Weighted cluster bounds for the Hubbard model on the triangular bilayer at n = 1

Spin-½ electrons move on an infinite two-dimensional lattice with sites A and B in each cell. Each cell's bonds, with the far end's cell offset in brackets, are of two types:
  α: A–A(1,0), B–B(1,0), A–A(0,1), B–B(0,1), A–A(1,1), B–B(1,1), with t = 1
  β (between the layers): A–B, with t = 0.5
Each site has seven bonds.

  H = −Σ_bonds t T_ij + Σ_sites U d_i,

with T_ij = Σ_σ (c†_iσ c_jσ + h.c.), n_i = n_i↑ + n_i↓ and d_i = n_i↑ n_i↓. Here U = 6. There is n = 1 electron per site, and e is the ground-state energy per site. How well do clusters of 2 to 8 sites, and stars, bound e from below?

Bounds are rounded outwards (lower ones down, upper ones up), and levels are rounded down unless marked “about”. Unless stated otherwise, gaps and percentages come from the printed numbers.

Single bonds. Sharing each site's terms equally among its bonds writes H as a sum of two-site operators h.
  α, 6 per cell: h = −T_12 + (6/7)(d_1 + d_2). Its covalent and even ionic singlets form [[0, −2], [−2, 6/7]]. With N = 0 to 4 electrons the lowest levels are 0, −1, 3/7 − (1/7)√205 ≥ −1.6169, −1/7 and 12/7.
  β, 1 per cell: h = −0.5 T_12 + (6/7)(d_1 + d_2). Its covalent and even ionic singlets form [[0, −1], [−1, 6/7]]. The levels are 0, −0.5, 3/7 − (1/7)√58 ≥ −0.6594, 5/14 and 12/7.
The minima add, so e ≥ [6 × (−1.6169) − 0.6594]/2 = −5.1804.

Stars. Give each site its own terms, with μ = 3, and half of each of its bonds. Its neighbours then enter through a single orbital 2, with hopping ½√(Σt²).
  Σt² = 6 × 1² + 0.5², so h = −1.25 T_12 + 6 d_1 − 3 n_1, with lowest levels 0, −1.5 − 0.25√61 ≥ −3.4526, −1.5 − 0.5√34 ≥ −4.4155, −1.5 − 0.25√61 ≥ −3.4526 and 0 for N = 0 to 4.
So e ≥ [2 × (−4.4155) + 3 × 2]/2 = −1.4155.

Upper bounds come from trial states. Uncorrelated sites, filled at random so as to minimize just the on-site terms, have energy 0. A Hartree–Fock state in a tripled cell (local spins up to 0.41, hardly any net spin) gives e ≤ −0.6772. Separate strips holding 5/7 of the bonds, in matrix-product states of bond dimension 50, give e ≤ −0.5355. A gap is the distance from a lower bound to −0.6772, relative to the energy 0.6772 gained over the uncorrelated sites.

Anderson's clusters. Averaging a ground state over the lattice's symmetries keeps its energy and gives equivalent terms equal means. All sites are equivalent. So if a cluster operator h has the same total coefficient, for each type of term, as one cell of H − μ Σ n_i, then 2e − 2μ = ⟨h⟩, which is at least the lowest level λ of h over all sectors of particle number and Sᶻ. Each bound has its own best μ, and a cluster's means refer to a mixture of the lowest states of h with the right density. The table gives the lower bound on e when each total is shared equally, and when the shares are optimized. Sites are named by position, so B10 is site B of cell (1,0).
row | sites | shape | bonds | largest sector | equal weights | optimized | gap | seconds
(a) | A00 B00 A01 | path | 1α 1β | 9 | −5.0981 | −4.7040 | 595% | 0.1
(b) | A00 B00 A01 A11 | triangle, one dangling site | 3α 1β | 36 | −2.4180 | −2.1087 | 211% | 0.1
(c) | A00 B00 A01 A10 A11 | two triangles, one dangling site | 5α 1β | 100 | −1.9325 | −1.7456 | 158% | 0.2
(d) | A00 B00 A01 B01 A11 B11 | two triangles, three 4-rings | 6α 3β | 400 | −2.0021 | −2.0021 | 196% | 0.1
(e) | A00 A01 B01 A02 A11 A12 | three triangles, one dangling site | 7α 1β | 400 | −1.9178 | −1.6581 | 145% | 0.6
(f) | A00 B00 A01 B01 A10 A11 B11 | three triangles, three 4-rings | 8α 3β | 1225 | −1.8392 | −1.6685 | 146% | 2
(g) | A00 A01 A10 A11 B11 A12 A21 | four triangles, one dangling site | 9α 1β | 1225 | −1.8325 | −1.5266 | 125% | 2
(h) | A00 A01 A10 A11 B11 A12 A21 A22 | six triangles, one dangling site | 12α 1β | 4900 | −1.7022 | −1.3466 | 99% | 5
With equal weights (d) loses to some smaller cluster. Optimized, (e) with 6 sites beats every equal-weight row. At equal size, optimized (e) beats (d) and (g) beats (f) despite having fewer bonds.

Number the sites as listed, from 1. Row (a) has bonds α 13, β 12. Its optimized weights, at μ = 3, round to
  h = −6 T_13 − 0.5 T_12 + 7.61 d_1 + 4.39 d_3 − 3.8 n_1 − 2.2 n_3.
With 0, 1, 2, … electrons the lowest levels are about 0.00, −9.07, −15.408, −15.408, −15.408, −9.07, 0.00. The proved minimum gives e ≥ [−15.4080 + 3 × 2]/2 = −4.7040.

Row (c) has bonds α 13 14 15 35 45, β 12. Its optimized weights, at μ = 3.97, round to
  h = −2.53(T_13 + T_14)/2 − 1.53 T_15 − 1.94(T_35 + T_45)/2 − 0.5 T_12 + 5.33 d_1 + 0.29 d_2 + 3.14(d_3 + d_4)/2 + 3.24 d_5 − 3.49 n_1 − 1.94(n_3 + n_4)/2 − 2.51 n_5.
The levels are about 0.00, −5.71, −10.26, −11.07, −11.423, −11.432, −11.425, −10.80, −9.22, −7.19, −3.88. The proved minimum gives e ≥ [−11.4321 + 3.97 × 2]/2 ≥ −1.7461. A separate certificate, not shown, has less rounded coefficients, and its own minimum over all particle numbers gives −1.7456.

Row (e) has bonds α 12 15 24 25 26 46 56, β 23. Its optimized weights, at μ = 3.86, round to
  h = −1.57(T_12 + T_24)/2 − 1.04(T_15 + T_46)/2 − 2.6(T_25 + T_26)/2 − 0.79 T_56 − 0.5 T_23 + 2.12(d_1 + d_4)/2 + 5.11 d_2 + 0.21 d_3 + 4.56(d_5 + d_6)/2 − 1.31(n_1 + n_4)/2 − 3.36 n_2 − 0.01 n_3 − 3.04(n_5 + n_6)/2.
The levels are about 0.00, −5.10, −8.99, −9.99, −10.77, −10.97, −11.036, −10.94, −10.68, −9.68, −8.34, −6.59, −3.44. The proved minimum gives e ≥ [−11.0362 + 3.86 × 2]/2 = −1.6581.

Row (h) has bonds α 12 13 14 24 26 34 37 46 47 48 68 78, β 45. In its certificate, at μ = 3.55, h is the sum over rows of the coefficient times the average of the operators.
operators | equal share | mean at equal shares (uncertified) | optimized coefficient, rounded
T_ij on α bonds, total −6:
  T_12, T_13, T_26, T_37, T_68, T_78 | 1/2 | 1.10 | −1.06
  T_14, T_24, T_34, T_46, T_47, T_48 | 1/2 | 0.43 | −4.94
d_i, total 12:
  d_1, d_2, d_3, d_6, d_7, d_8 | 3/4 | 0.13 | 5
  d_4 | 1/8 | 0.17 | 6.99
  d_5 | 1/8 | 0.31 | 0.01
n_i, total −7.1:
  n_1, n_2, n_3, n_6, n_7, n_8 | 3/4 | 0.95 | −3.22
  n_4 | 1/8 | 1.00 | −3.9
  n_5 | 1/8 | 1.27 | 0.02
The terms that leave no choice add −0.5 T_45.
The levels are about 0.00, −4.95, −7.50, −8.16, −8.82, −9.31, −9.755, −9.781, −9.799, −9.794, −9.73, −9.46, −9.13, −8.59, −7.99, −6.32, −2.20. The proved minimum gives e ≥ [−9.7987 + 3.55 × 2]/2 ≥ −1.3494. A separate certificate with less rounded coefficients gives −1.3466. Equal weights let ⟨T_12⟩ exceed ⟨T_14⟩ by 0.67, and the optimum brings both to about 0.70.

Reweighting (h) gains 0.3556, or 35% of its gap at equal weights. By the unrounded bounds of separate runs, reweighting only T_ij gives 51% of that gain, only n_i gives 20% and only d_i gives 10%. Reweighting all but T_ij gives 24%, all but n_i gives 56% and all but d_i gives 57%.

The gap 0.6694 of (h) splits among the terms of H by the difference of their uncertified means:
term | coefficient per site | mean in the bound | in the best trial state | part of the gap
T_ij on α bonds | −3 | 0.7031 | 0.3745 | 0.986
T_ij on β bonds | −0.25 | 0.5373 | 0.2521 | 0.071
d_i | 6 | 0.1495 | 0.0849 | −0.388

Result: −1.3466 ≤ e ≤ −0.6772, a gap of 99%. The lower bound comes from the separate certificate for row (h).